A moment bootstrap for the Hubbard model on the two-leg ladder at n = 1

Spin-½ electrons move on an infinite one-dimensional lattice with sites A and B in each cell. Each cell's bonds, with the far end's cell offset in brackets, are of two types:
  α (legs): A–A(1), B–B(1), with t = 1
  β (rungs): A–B, with t = 0.5
Each site has three bonds.

  H = −Σ_bonds t T_ij + Σ_sites (U/2) q_i²,

with T_ij = Σ_σ (c†_iσ c_jσ + h.c.) and q_i = n_i − 1. Here U = 1. There is n = 1 electron per site, and e is the ground-state energy per site. Which families of operators raise the lower bound on e most?

Bounds on e are rounded outwards (lower ones down, upper ones up). Gaps and percentages come from the rounded bounds.

For any operators O_a, the matrix ⟨O_a† O_b⟩ is positive semidefinite. The expectation values (moments) of a ground state averaged over the symmetries of H, particle–hole included, obey this. So the least energy of all symmetric moments that do, and that have the given density, is a lower bound, which a sum of squares certifies. Sites are named by position, so B1 is site B of cell 1. The equation of motion
  [c↑(A1), H] = −[c↑(A0) + c↑(A2)] + (n↓(A1) − ½) c↑(A1) − 0.5 c↑(B1)
suggests which O to try.

Positive density matrices on single bonds, kept throughout, give e ≥ −2.26247. At that optimum the amplitudes g = ⟨c†_i↑ c_j↑⟩ around a site have Σg² = 3 × 0.4975² ≈ 0.743, above Pauli's limit ⟨n↑⟩(1 − ⟨n↑⟩) = 0.500 × 0.500 ≈ 0.250. Operators are taken from windows: those of radius 0 to 5, counted in bonds, around the site A0 hold 1, 4, 8, 12, 16 and 20 sites. Taking as O every c_i and c†_i in the largest window gives −1.27318. That optimum has Σg² = 2 × 0.310² + 0.087² ≈ 0.200. The site is empty, spin up, spin down or doubly occupied with probabilities 0.054, 0.446, 0.446 and 0.054, for which Cauchy–Schwarz allows 0.446(√0.054 + √0.054)² ≈ 0.096, so no state has these moments. Adding b_iσ = (2n_i,−σ − 1)c_iσ gives −1.11000. With windows of radius 0, 1, 2, 3 and 5 this bound is −2.26247, −1.27070, −1.16901, −1.13317 and −1.11000.

Upper bounds come from trial states. Uncorrelated sites, filled at random so as to minimize just the on-site terms, have energy 0. A Hartree–Fock state with no appreciable local spins and about equal densities on all sites gives e ≤ −1.06323. Matrix-product states of bond dimension 16, 40 and 100 give e ≤ −1.01819, −1.04983 and −1.06947. A gap is the distance from a lower bound to −1.06947, relative to the energy 1.06947 gained over the uncorrelated sites.

Each round now tries every remaining family and keeps the best. One-site operators fill the window of radius 5, and the others that of radius 4, which has 21 bonds. Here a pair i, j is a bond; a triple i, j, k is any three connected sites; l is two bonds from i; S is the spin. Adjoints and all spin components are included. The 4-site ρ is the density matrix of the sites A0 B0 A1 B1. A ground state also has ⟨[H, O]⟩ = 0, which is tried for number-conserving O of low degree whose equation needs no new moments. Trials above a size limit were skipped. Each entry is the rise of the rounded lower bound, in percent of the distance 0.04053 from −1.11000 to the upper bound, and 0 stands for anything under 0.05.
family | new moments at first | round 1 | round 2 | round 3 | round 4 | round 5 | round 6
{n_i, n_i², S_i, c†_i c_j} | 182 | 0 | 0 | 0.2 | 0.3 | 0.2 | 0.2
{c_i c_i, c_i c_j} | 72 | 0 | 0 | 0 | 0 | 0 | 0
q_i c_j | 89 | 5.7 | 1.2 | 1.3 | kept | kept | kept
S_i c_j | 126 | 15.9 | kept | kept | kept | kept | kept
c†_i c_j c_j | 88 | 2.3 | 0.5 | 0.9 | 4.4 | kept | kept
q_i b_j | 89 | 3.8 | 0.7 | 0.8 | 3.7 | 0.3 | 0.1
c_i c_j c_k | 189 | 0 | 0 | 0 | 0 | 0 | 0
q_i c_l | 125 | 4.6 | 3.2 | 1.1 | 3.4 | not tried | not tried
S_i c_l | 186 | 12.2 | 8.1 | kept | kept | kept | kept
4-site ρ | 160 | 0 | 0.2 | 0 | 0 | 0 | 0
⟨[H, O]⟩ = 0 | 0 | no equations | no equations | no equations | no equations | 0.6 | kept
Once q_i c_j is in, the gain from c†_i c_j c_j grows from 0.9% to 4.4%. Once q_i c_j is in, the gain from q_i b_j grows from 0.8% to 3.7%. Most of what q_i c_j offered in round 1 is also supplied by S_i c_j.

In the ladder each row adds to those above it. The last columns are some uncertified means at one optimum. Sums and limits use their unrounded values.
added | moments | largest matrix | seconds for this solve alone | lower bound | gap | q_i² | T_ij on α | T_ij on β | S_i·S_j on α | S_i·S_j on β | Σg² | its Cauchy–Schwarz limit
bonds only | 13 | 4 | <0.1 | −2.26247 | 112% | 0.450 | 1.990 | 1.990 | −0.412 | −0.412 | 0.743 | 0.248
c_i | 21 | 20 | <0.1 | −1.27318 | 19% | 0.108 | 1.240 | 0.350 | −0.669 | −0.340 | 0.200 | 0.096
b_i | 39 | 40 | <0.1 | −1.11000 | 3.8% | 0.375 | 1.220 | 0.311 | −0.345 | −0.170 | 0.192 | 0.234
S_i c_j | 165 | 82 | 0.2 | −1.10356 | 3.2% | 0.402 | 1.228 | 0.307 | −0.193 | −0.022 | 0.194 | 0.240
S_i c_l | 472 | 134 | 0.7 | −1.10026 | 2.9% | 0.411 | 1.229 | 0.306 | −0.187 | −0.015 | 0.195 | 0.242
q_i c_j | 685 | 176 | 1 | −1.09974 | 2.8% | 0.413 | 1.230 | 0.306 | −0.186 | −0.015 | 0.195 | 0.242
c†_i c_j c_j | 953 | 218 | 3 | −1.09794 | 2.7% | 0.418 | 1.231 | 0.307 | −0.187 | −0.015 | 0.195 | 0.243
⟨[H, O]⟩ = 0 | 953 | 218 | 4 | −1.09771 | 2.6% | 0.420 | 1.231 | 0.306 | −0.186 | −0.014 | 0.195 | 0.244
{n_i, n_i², S_i, c†_i c_j} | 1118 | 218 | 3 | −1.09763 | 2.6% | 0.421 | 1.232 | 0.306 | −0.186 | −0.014 | 0.195 | 0.244
all the others at once | 2218 | 312 | 12 | −1.09691 | 2.6% | 0.423 | 1.232 | 0.305 | −0.184 | −0.013 | 0.196 | 0.244
A spin with three neighbours has Σ_j S_i·S_j ≥ −1.25. In the row 'b_i', a site holds a spin with probability 0.625, which allows −0.781, yet the sum is −0.859. The later rows respect this to 0.01.

From the bound −1.09763 after round 6, leaving out c_i costs 0.12247; b_i costs 0.01763; S_i c_j costs 0.00316; c†_i c_j c_j costs 0.00191; S_i c_l costs 0.00186; q_i c_j costs 0.00142; ⟨[H, O]⟩ = 0 costs 0.00024; {n_i, n_i², S_i, c†_i c_j} costs 0.00008.

The gap 0.02744 of the best bound splits among the terms of H by the difference of their uncertified means:
term | coefficient per site | mean in the bound | in the best trial state | part of the gap
q_i² | 0.5 | 0.423 | 0.427 | 0.002
T_ij on α bonds | −1 | 1.232 | 1.203 | 0.029
T_ij on β bonds | −0.25 | 0.305 | 0.319 | −0.004

Result: −1.09691 ≤ e ≤ −1.06947, a gap of 2.6%.